Rydberg blockade on a 22-site patch of the triangular lattice, at detuning Δ = 3

22 atoms sit on a triangular grid of spacing 1 (dots are empty):
 .   .   .   1   2   .   .   .
   .   3   4   5   6   7   .
 8   9  10  11  12  13  14  15
   .  16  17  18  19  20   .
 .   .   .  21  22   .   .   .
A radius of 1.9 blockades 82 pairs. No such pair may be doubly excited. In units of half the Rabi frequency, H = −Σ σˣᵢ − Δk on the allowed configurations, where k counts excited atoms and Δ = 3. Bound the lowest energy E₀.

Bounds, including those on Hψ/ψ, ⟨k⟩ and the cliques' levels, are rounded outwards (lower ones down, upper ones up) unless marked ≈. Widths come from the printed bounds.

Keeping the blockade only inside the cliques {1,2,4,5}, {3,8,9,16}, {6,12,13,19}, {7,14,15,20}, {10,11}, {17,18,21,22} enlarges the space, which can only lower the energy. Each clique is then a superatom whose drive grows as √size, with lowest level −(3 + √(9 + 4×4))/2 = −4 and −(3 + √(9 + 4×2))/2 > −3.562, so E₀ ≥ −5×4 − 3.562 = −23.562.

Off-diagonal elements are ≤ 0, so E₀ ≥ min Hψ/ψ for any ψ > 0 (Barta). The N(k) configurations with k excitations leave at most F(k) atoms free to be excited. Take ψ = 1.07ᵏ. Then Hψ/ψ (last column) is lowest for an excited set that leaves the most free:
k | N | such a set | its free atoms | F | −k/1.07 − 3k − 1.07F ≥
0 | 1 | {} | {1…22} | 22 | −23.54
1 | 22 | {8} | {1,2,4,5,6,7,10…15,17…22} | 18 | −23.2
2 | 149 | {8,15} | {1,2,4,5,6,10,11,12,13,17,18,19,21,22} | 14 | −22.85
3 | 376 | {1,8,10} | {7,12,13,14,15,19,20,21,22} | 9 | −21.44
4 | 341 | {1,8,10,21} | {7,12,13,14,15,20} | 6 | −22.16
5 | 86 | {1,8,10,12,21} | {14,15} | 2 | −21.82
6 | 8 | {1,8,10,12,14,21} | {} | 0 | −23.61
So this ψ gives E₀ ≥ −23.61. From above, ψ = 5.2ᵏ weights the rows by N×27.04ᵏ, mostly k = 4 (4.0%), k = 5 (27.3%) and k = 6 (68.6%). The unrounded weights give ⟨k⟩ ≥ 5.642, so E₀ ≤ −(3 + 2/5.2)⟨k⟩ ≤ −19.09.

Now let ψ be any function of k. Barta gives E₀ ≥ −22.26 if every ratio r(k) = ψ(k+1)/ψ(k) has F(k)r(k) ≤ 22.26 − 3k − k/r(k−1). Rounding each down:
  r(0) = 22.26/22 → 1.011
  r(1) = (22.26 − 3 − 1/1.011)/18 → 1.015
  r(2) = (22.26 − 6 − 2/1.015)/14 → 1.02
  r(3) = (22.26 − 9 − 3/1.02)/9 → 1.146
  r(4) = (22.26 − 12 − 4/1.146)/6 → 1.128
  r(5) = (22.26 − 15 − 5/1.128)/2 → 1.413
and finally 22.26 − 18 − 6/1.413 ≈ 0.014 ≥ 0. This is a tridiagonal eigenproblem with squared off-diagonals (k+1)F(k) = 22, 36, 42, 36, 30, 12. Rayleigh's upper bound replaces F(k) by its mean (k+1)N(k+1)/N(k), giving 22, 2²×149/22 ≈ 27.1, 3²×376/149 ≈ 22.7, 4²×341/376 ≈ 14.5, 5²×86/341 ≈ 6.30, 6²×8/86 ≈ 3.35.

Or each excited atom brings its own factor:
atoms | neighbours | factor | true occupation ≈
8, 15 | 8: {3,9,16} | 1.32 | 0.89
1, 2, 21, 22 | 1: {2…6,11} | 1.32 | 0.43
9, 14 | 9: {3,4,8,10,16,17} | 1.32 | 0.02
3, 7, 16, 20 | 3: {1,4,8,9,10,11,16} | 0.66 | 0.001
10, 13 | 10: {3,4,5,9,11,16,17,18} | 1.32 | 0.80
4, 6, 17, 19 | 4: {1,2,3,5,9,10,11,12,17} | 0.66 | 0.001
5, 18 | 5: {1,2,4,6,10,11,12,13,18} | 0.66 | <0.0001
11, 12 | 11: {1,3,4,5,6,10,12,16,17,18,19,21} | 1.32 | 0.09
Of the 983 configurations, none is worse than the first of these three:
  {3,5,7,17,19} excited, none free: −15 − 5/0.66 ≥ −22.576
  {1,8,10,12,14,21} excited, none free: −18 − 6/1.32 ≥ −22.546
  {1,8,10,12,15,21} excited, none free: −18 − 6/1.32 ≥ −22.546
So E₀ ≥ −22.576, against −23.61 with one factor.

Barta's and Rayleigh's bounds, each optimized separately, with parameters counted after symmetry and widths relative to the 2.4591 that driving provably gains below −18:
  ψ(k), from the two tridiagonal eigenvalues (6 parameters): [−22.2550, −19.1334], 127%
  a factor per excited atom (8 parameters): [−22.5308, −20.4080], 86%
  × a function of k (13 parameters): [−21.5390, −20.4090], 46%
  × a factor per free atom (20 parameters, 0.1 s): [−20.7330, −20.4492], 12%
  × pair factors at distance 2 in the blockade graph (48 parameters, 0.4 s): [−20.5047, −20.4575], 1.9%
  eigenvector (all 983 configurations): [−20.4592, −20.4591]

With 48 parameters, the ψ found by minimizing ⟨H⟩ has min Hψ/ψ ≈ −23.42, while Barta's best ψ has ⟨H⟩ ≈ −20.4497.

Eigenvectors also give E₀ ≥ −19.1395 at Δ = 2.75 and −21.801 at 3.25. By concavity in Δ, the ground state's ⟨k⟩ lies between 4(20.4591 − 19.1395) = 5.2784 and 4(21.801 − 20.4591) = 5.3676. So a measurement finds one of the 8 maximum independent sets with probability ≥ ⟨k⟩ − 5 ≥ 0.2784 (numerically 0.49).